Weighted cluster bounds for the t–J model on the orthogonal-dimer chain at n = 7/8

Spin-½ electrons move on an infinite one-dimensional lattice with sites A, B, C and D in each cell, and the operators c are projected so that no site is doubly occupied. Each cell's bonds, with the far end's cell offset in brackets, are of three types:
  α (sides): A–B, A–C, B–D, C–D, with t = 1, J = 0.2
  β (dimers): B–C, with t = 2, J = 0.8
  γ (dimers): D–A(1), with t = 2, J = 0.8
Each site has three bonds.

  H = Σ_bonds [−t T_ij + J(S_i·S_j − (1/4) n_i n_j)],

with T_ij = Σ_σ (c†_iσ c_jσ + h.c.), n_i = n_i↑ + n_i↓ and S_i the spin at i. There are n = 7/8 electrons per site, or 7/2 per cell, and e is the ground-state energy per site. How well do clusters of 2 to 10 sites bound e from below?

Bounds are rounded outwards (lower ones down, upper ones up), and a tiny safety margin can shift even round values. Unless stated otherwise, gaps and percentages come from the printed numbers.

Single bonds. Sharing each site's terms equally among its bonds writes H − μ Σ n_i, with μ = 3.6, as a sum of two-site operators h.
  α, 4 per cell (1 = A, 2 = B): h = −T_12 + 0.2 S_1·S_2 − 0.05 n_1 n_2 − 1.2(n_1 + n_2). With N = 0 to 2 electrons the lowest levels are 0, −2.2 and −2.6.
  β, 1 per cell (1 = B, 2 = C): h = −2 T_12 + 0.8 S_1·S_2 − 0.2 n_1 n_2 − 1.2(n_1 + n_2). The levels are 0, −3.2 and −3.2.
  γ, 1 per cell (1 = D, 2 = A): the same h as β.
A cell has ⟨Σ n_i⟩ = 3.5, so e ≥ [4 × (−2.6) − 3.2 − 3.2 + 3.6 × 3.5]/4 = −1.0500.

Upper bounds come from trial states. Uncorrelated sites, filled at random, have energy −147/1280. A Fermi sea with one fixed spin direction on each site in a quadrupled cell (hardly any net spin, densities that differ by up to 0.41 on equivalent sites) gives e ≤ −0.49028. Matrix-product states of bond dimension 16, 40 and 100 give e ≤ −0.76787, −0.76953 and −0.76982. A gap is the distance from a lower bound to −0.76982, relative to the energy −147/1280 + 0.76982 ≈ 0.65498 gained over the uncorrelated sites.

Anderson's clusters. Averaging a ground state over the lattice's symmetries keeps its energy and gives equivalent terms equal means. The equivalent sites are A ~ D and B ~ C. So if a cluster operator h has the same total coefficient, for each type of term, as one cell of H − μ Σ n_i, then 4e − 3.5μ = ⟨h⟩, which is at least the lowest level λ of h over all sectors of particle number and Sᶻ. Each bound has its own best μ, and a cluster's means refer to a mixture of the lowest states of h with the right density. Several clusters (I, II, …) may share h, and then their λ add. In equal sharing, each of them counts once for every symmetric copy that it has per cell. The table gives the lower bound on e when each total is shared equally, and when the shares are optimized. Sites are named by position, so B1 is site B of cell 1.
row | sites | shape | bonds | largest sector | equal weights | optimized | gap | seconds
(a) | A0 B0 C0; B0 D0 A1 | triangle; path | 2α 1β; 1α 1γ | 6 | −1.02509 | −0.85688 | 13% | <0.1
(b) | B0 C0 D0 A1 | triangle, one dangling site | 2α 1β 1γ | 12 | −0.85955 | −0.82266 | 8.1% | <0.1
(c) | A0 B0 C0 D0 A1 | two triangles, one dangling site | 4α 1β 1γ | 30 | −0.81523 | −0.80401 | 5.2% | <0.1
(d) | B0 C0 D0 A1 B1 C1 | two triangles | 4α 2β 1γ | 90 | −0.79856 | −0.79856 | 4.4% | <0.1
(e) | D0 A1 B1 C1 D1 A2 | two triangles, two dangling sites | 4α 1β 2γ | 90 | −0.82093 | −0.79222 | 3.4% | <0.1
(f) | A0 B0 C0 D0 A1 B1 C1 | three triangles | 6α 2β 1γ | 210 | −0.82044 | −0.79187 | 3.4% | 0.2
(g) | B0 C0 D0 A1 B1 C1 D1 A2 | three triangles, one dangling site | 6α 2β 2γ | 560 | −0.81746 | −0.78507 | 2.3% | 0.3
(h) | A0 B0 C0 D0 A1 B1 C1 D1 | four triangles | 8α 2β 1γ | 560 | −0.84004 | −0.78761 | 2.7% | 0.3
(i) | A0 B0 C0 D0 A1 B1 C1 D1 A2 | four triangles, one dangling site | 8α 2β 2γ | 1680 | −0.80301 | −0.78220 | 1.9% | 1
(j) | B0 C0 D0 A1 B1 C1 D1 A2 B2 C2 | four triangles | 8α 3β 2γ | 4200 | −0.79134 | −0.77846 | 1.3% | 2
(k) | D0 A1 B1 C1 D1 A2 B2 C2 D2 A3 | four triangles, two dangling sites | 8α 2β 3γ | 4200 | −0.80400 | −0.77858 | 1.3% | 4
With equal weights (e), (f), (g), (h), (i) and (k) each lose to some smaller cluster. Optimized, (g) with 8 sites beats every equal-weight row. At equal size, optimized (g) beats (h) despite having fewer bonds.

Number the sites as listed, from 1. Row (a) has bonds α 12 13, β 23 in I and α 12, γ 23 in II. Its optimized weights, at μ = 3.25, round to
  h on I = −1.9(T_12 + T_13)/2 − 2 T_23 + 0.76(S_1·S_2 + S_1·S_3)/2 + 0.8 S_2·S_3 − 0.32(n_1 n_2 + n_1 n_3)/2 − 0.2 n_2 n_3 − 1.71 n_1 − 4.43(n_2 + n_3)/2.
  h on II = −2.1 T_12 − 2 T_23 + 0.04 S_1·S_2 + 0.8 S_2·S_3 + 0.12 n_1 n_2 − 0.2 n_2 n_3 − 3.56 n_2 − 1.23 n_3 − 2.07 n_1.
With 0, 1, 2, … electrons the lowest levels are about 0.00, −4.80, −7.259, −7.260 on I; 0.00, −5.68, −7.547, −7.540 on II. The proved minima give e ≥ [−7.26001 − 7.54684 + 3.25 × 3.5]/4 ≥ −0.85797. A separate certificate, not shown, has less rounded coefficients, and its own minima over all particle numbers give −0.85688.

Row (c) has bonds α 12 13 24 34, β 23, γ 45. Its optimized weights, at μ = 2.83, round to
  h = −1.79(T_12 + T_13)/2 − 2.21(T_24 + T_34)/2 − 2 T_23 − 2 T_45 − 0.16(S_1·S_2 + S_1·S_3)/2 + 0.96(S_2·S_4 + S_3·S_4)/2 + 0.8 S_2·S_3 + 0.8 S_4·S_5 + 0.46(n_1 n_2 + n_1 n_3)/2 − 0.66(n_2 n_4 + n_3 n_4)/2 − 0.2 n_2 n_3 − 0.2 n_4 n_5 − 2.01 n_1 − 2.45 n_4 − 1.2 n_5 − 5.66(n_2 + n_3)/2.
The levels are about 0.00, −6.09, −10.37, −12.40, −13.122, −13.120. The proved minimum gives e ≥ [−13.12165 + 2.83 × 3.5]/4 ≥ −0.80417. A separate certificate with less rounded coefficients gives −0.80401.

Row (e) has bonds α 23 24 35 45, β 34, γ 12 56. Its optimized weights, at μ = 2.74, round to
  h = −4(T_23 + T_24 + T_35 + T_45)/4 − 2 T_34 − 2(T_12 + T_56)/2 + 0.8(S_2·S_3 + S_2·S_4 + S_3·S_5 + S_4·S_5)/4 + 0.8 S_3·S_4 + 0.8(S_1·S_2 + S_5·S_6)/2 − 0.2(n_2 n_3 + n_2 n_4 + n_3 n_5 + n_4 n_5)/4 − 0.2 n_3 n_4 − 0.2(n_1 n_2 + n_5 n_6)/2 − 1.16(n_1 + n_6)/2 − 4.32(n_2 + n_5)/2 − 5.48(n_3 + n_4)/2.
The levels are about 0.00, −5.87, −9.51, −11.51, −12.44, −12.759, −12.760. The proved minimum gives e ≥ [−12.76001 + 2.74 × 3.5]/4 ≥ −0.79251. A separate certificate with less rounded coefficients gives −0.79222.

Row (i) has bonds α 12 13 24 34 56 57 68 78, β 23 67, γ 45 89. In its certificate, at μ = 2.46, h is the sum over rows of the coefficient times the average of the operators.
operators | equal share | mean at equal shares (uncertified) | optimized coefficient, rounded
T_ij on α bonds, total −4:
  T_12, T_13 | 1/4 | 0.21 | −0.27
  T_24, T_34 | 1/4 | 0.32 | −1.01
  T_56, T_57 | 1/4 | 0.24 | −1.69
  T_68, T_78 | 1/4 | 0.10 | −1.03
T_ij on β bonds, total −2:
  T_23 | 1/2 | 0.32 | −0.84
  T_67 | 1/2 | 0.18 | −1.16
T_ij on γ bonds, total −2:
  T_45 | 1/2 | 0.44 | −1.55
  T_89 | 1/2 | 0.08 | −0.45
S_i·S_j on α bonds, total 0.8:
  S_1·S_2, S_1·S_3 | 1/4 | −0.09 | −0.26
  S_2·S_4, S_3·S_4 | 1/4 | −0.07 | −0.06
  S_5·S_6, S_5·S_7 | 1/4 | −0.05 | 0.53
  S_6·S_8, S_7·S_8 | 1/4 | −0.03 | 0.59
n_i n_j on α bonds, total −0.2:
  n_1 n_2, n_1 n_3 | 1/4 | 0.75 | 0.24
  n_2 n_4, n_3 n_4 | 1/4 | 0.61 | 0.48
  n_5 n_6, n_5 n_7 | 1/4 | 0.70 | −0.56
  n_6 n_8, n_7 n_8 | 1/4 | 0.85 | −0.36
S_i·S_j on β bonds, total 0.8:
  S_2·S_3 | 1/2 | −0.51 | 0.35
  S_6·S_7 | 1/2 | −0.61 | 0.45
n_i n_j on β bonds, total −0.2:
  n_2 n_3 | 1/2 | 0.68 | −0.03
  n_6 n_7 | 1/2 | 0.82 | −0.17
S_i·S_j on γ bonds, total 0.8:
  S_4·S_5 | 1/2 | −0.27 | 0.61
  S_8·S_9 | 1/2 | −0.66 | 0.19
n_i n_j on γ bonds, total −0.2:
  n_4 n_5 | 1/2 | 0.56 | −0.24
  n_8 n_9 | 1/2 | 0.92 | 0.04
n_i on A and D, total −4.92:
  n_1 | 1/5 | 0.91 | −0.39
  n_4 | 1/5 | 0.76 | −2.02
  n_5 | 1/5 | 0.79 | −1.52
  n_8 | 1/5 | 0.94 | −0.72
  n_9 | 1/5 | 0.97 | −0.27
n_i on B and C, total −4.92:
  n_2, n_3 | 1/2 | 0.84 | −2.31
  n_6, n_7 | 1/2 | 0.91 | −2.61
The levels are about 0.00, −3.98, −6.98, −8.99, −10.41, −11.21, −11.58, −11.736, −11.739, −11.64. The proved minimum gives e ≥ [−11.73925 + 2.46 × 3.5]/4 ≥ −0.78232. A separate certificate with less rounded coefficients gives −0.78220. Equal weights let ⟨S_4·S_5⟩ exceed ⟨S_8·S_9⟩ by 0.39, and the optimum brings both to about −0.44.

Reweighting (i) gains 0.02081, or 63% of its gap at equal weights. By the unrounded bounds of separate runs, reweighting only n_i gives 68% of that gain, only n_i n_j gives 68%, only S_i·S_j gives 59% and only T_ij gives 53%. Reweighting all but n_i gives 99%, all but n_i n_j gives over 99%, all but S_i·S_j gives 89% and all but T_ij gives 96%.

The gap 0.01238 of (i) splits among the terms of H by the difference of their uncertified means:
term | coefficient per site | mean in the bound | in the best trial state | part of the gap
T_ij on α bonds | −1 | 0.20819 | 0.19896 | 0.0092
T_ij on β bonds | −0.5 | 0.24280 | 0.24018 | 0.0013
T_ij on γ bonds | −0.5 | 0.25302 | 0.24945 | 0.0018
S_i·S_j on α bonds | 0.2 | −0.05713 | −0.05286 | 0.0009
S_i·S_j on β bonds | 0.2 | −0.56762 | −0.56911 | −0.0003
S_i·S_j on γ bonds | 0.2 | −0.44276 | −0.44441 | −0.0003
Three smaller terms, not listed, make up −0.0002.

Result: −0.77846 ≤ e ≤ −0.76982, a gap of 1.3%. The lower bound comes from row (j), by a separate certificate that is not shown. The best mean-field energy found, −0.49028, is too high by 0.27954 to 0.28818.